Casimir bounds for Cr₇ as a pair of butterflies sharing a wing tip

All 7 sites are Cr³⁺ (s = 3/2). H = Σ J Sᵢ·Sⱼ over 10 bonds (model values, cm⁻¹):
J = 16 on 1–3, 1–4, 2–3, 2–4, 4–5, 4–6, 5–7, 6–7
J = 8 on 1–2, 5–6
Bound E₀, the lowest of its 16,384 energies, by splitting H into solvable pieces.

Bounds are rounded outwards (lower ones down, upper ones up). Gaps, the slack and its shares come from the printed numbers.

If H is a sum of pieces, E₀ is at least the sum of their lowest eigenvalues. S(A) sums the spins on the sites A, so S(A)² = Σ s(s+1) + 2Σ Sᵢ·Sⱼ. Two such spins of sizes a and b, coupled to c (written a ⊗ b → c), have S(A)·S(B) = [c(c+1) − a(a+1) − b(b+1)]/2. Images are under the 8 symmetries generated by (5 6), (1 2) and (1 5)(2 6)(3 7).

Minimizing each bond, E₀ ≥ −2×8×(3/2)×(3/2 + 1) − 8×16×(3/2)×(3/2 + 1) = −540. That would need S₄·S(1,2,5,6) = −4×3.75 = −15, below its minimum −10.5.

A star is a site with some of its neighbours. A linear program shares the couplings among stars:
  12 S₄·S(1,2,5,6) ≥ −12×(3/2)×(6 + 1) = −126
  4 S₁·S(2,3,4) ≥ −4×(3/2)×(9/2 + 1) = −33; likewise S₂·S(1,3,4), S₅·S(4,6,7) and S₆·S(4,5,7)
  12 S₃·S(1,2) ≥ −12×(3/2)×(3 + 1) = −72; likewise S₇·S(5,6)
Pairs in several pieces get their full J: 2×4 = 8 on 1–2; 12 + 4 = 16 on 1–3, 1–4 (and pairs equivalent by symmetry). So E₀ ≥ −126 − 4×33 − 2×72 = −402. No weights do better: ⟨Sᵢ·Sⱼ⟩ = −2.625 on 1–2, 1–4, 2–4, 4–5, 4–6, 5–6; −3 on 1–3, 2–3, 5–7, 6–7 obeys all such inequalities at this energy. But it makes S(1,2,3)² = 11.25 + 2×(−2.625 − 2×3) = −6, below its minimum 0.75.

Adding triangles:
  16 S₄·S(1,2,5,6) ≥ −16×(3/2)×(6 + 1) = −168
  4 S(1,2,3)² ≥ 4×(1/2)×(3/2) = 3; likewise S(5,6,7)²
  8 S₃·S(1,2) ≥ −8×(3/2)×(3 + 1) = −48; likewise S₇·S(5,6)
Pairs in several pieces get their full J: 2×8 = 16 on 1–3 (and pairs equivalent by symmetry). Subtract the squares' s(s+1) terms, 24×3.75 = 90. So E₀ ≥ −168 + 2×3 − 2×48 − 90 = −348. Bicliques such as S(1,2)·S(3,4) gain nothing.

S(A)², S(B)² and S(A)·S(B) commute, so mixed pieces are solvable too, bonded or not:
  16 S₄·S(1,2,5,6) ≥ −16×(3/2)×(6 + 1) = −168
  16 S₃·S(1,2) + 4 S(1,2)² is least at 3/2 ⊗ 3 → 3/2: 16×(−6) + 4×12 = −48 [2 images]
Subtract the squares' s(s+1) terms, 16×3.75 = 60. So E₀ ≥ −168 − 2×48 − 60 = −324.

Any state's mean energy bounds E₀ from above. A collinear state with 3, 4, 7 down frustrates 1–2, 5–6 and gives −8×36 + 2×18 = −252. In a coupled state Sᵢ acts as gᵢS(A) (projection theorem), with g = 1 at first. Joining A to B adds the energy K times the product S(A)·S(B), where K = Σ J gᵢgⱼ over the bonds between them:
  Align S(1,2) to 3: g = 1/2, inner bonds 8×2.25 = 18.
  Align S(5,6) to 3: g = 1/2, inner bonds 8×2.25 = 18.
  S(5,6) with S₇, 3 ⊗ 3/2 → 3/2: product (3.75 − 12 − 3.75)/2 = −6, K = 2×16×(1/2) = 16, energy −96; g scales by (12 − 6)/3.75 = 8/5 and −3/5.
  S(1,2) with S₃, 3 ⊗ 3/2 → 3/2: product (3.75 − 12 − 3.75)/2 = −6, K = 2×16×(1/2) = 16, energy −96; g scales by (12 − 6)/3.75 = 8/5 and −3/5.
  S(1,2,3) with S(5,6,7), 3/2 ⊗ 3/2 → 3: product (12 − 3.75 − 3.75)/2 = 2.25, K = 0, energy 0; g scales by 1/2 and 1/2.
  S(1,2,3,5,6,7) with S₄, 3 ⊗ 3/2 → 3/2: product (3.75 − 12 − 3.75)/2 = −6, K = 4×16×(2/5) = 25.6, energy −153.6.
So E₀ ≤ 2×18 − 2×96 − 153.6 = −309.6, with S = 3/2.

method | certified E₀ | relative gap to −315.76
10 bonds | ≥ −540.00 | 71%
+ 29 stars | ≥ −402.00 | 27%
+ 4 triangles | ≥ −348.00 | 10%
+ 2 bicliques | ≥ −348.00 | 10%
3 pieces as above | ≥ −324.00 | 2.6%
SDP, ⟨O†O⟩ ≥ 0 for O linear in the spins (7 moments, <0.1 s) | ≥ −420.01 | 33%
SDP, O quadratic (61 moments, <0.1 s) | ≥ −316.16 | 0.13%
collinear | ≤ −252.00 | 20%
coupled | ≤ −309.60 | 2.0%
diagonalization (blocks ≤ 426, 0.1 s) | −315.77 to −315.76 | 0

Uncertified ⟨Sᵢ·Sⱼ⟩, averaged over images, in the ground state (coupled state in brackets): 2.25 (2.25) on 1–2, −2.95 (−3.00) on 1–3, −2.55 (−2.40) on 1–4. The last split's slack, −315.76 + 324 = 8.24, divides among its pieces by how far their means in that state (from unrounded correlations) exceed their minima:
piece | mean | minimum | share with images
16 S₄·S(1,2,5,6) | −163.0 | −168 | 61%
16 S₃·S(1,2) + 4 S(1,2)² | −46.38 | −48 | 39%

Diagonalization finds S = 3/2 for the ground state. It puts other total spins, led by 1/2, above −290.27, so at least 25.49 cm⁻¹ higher.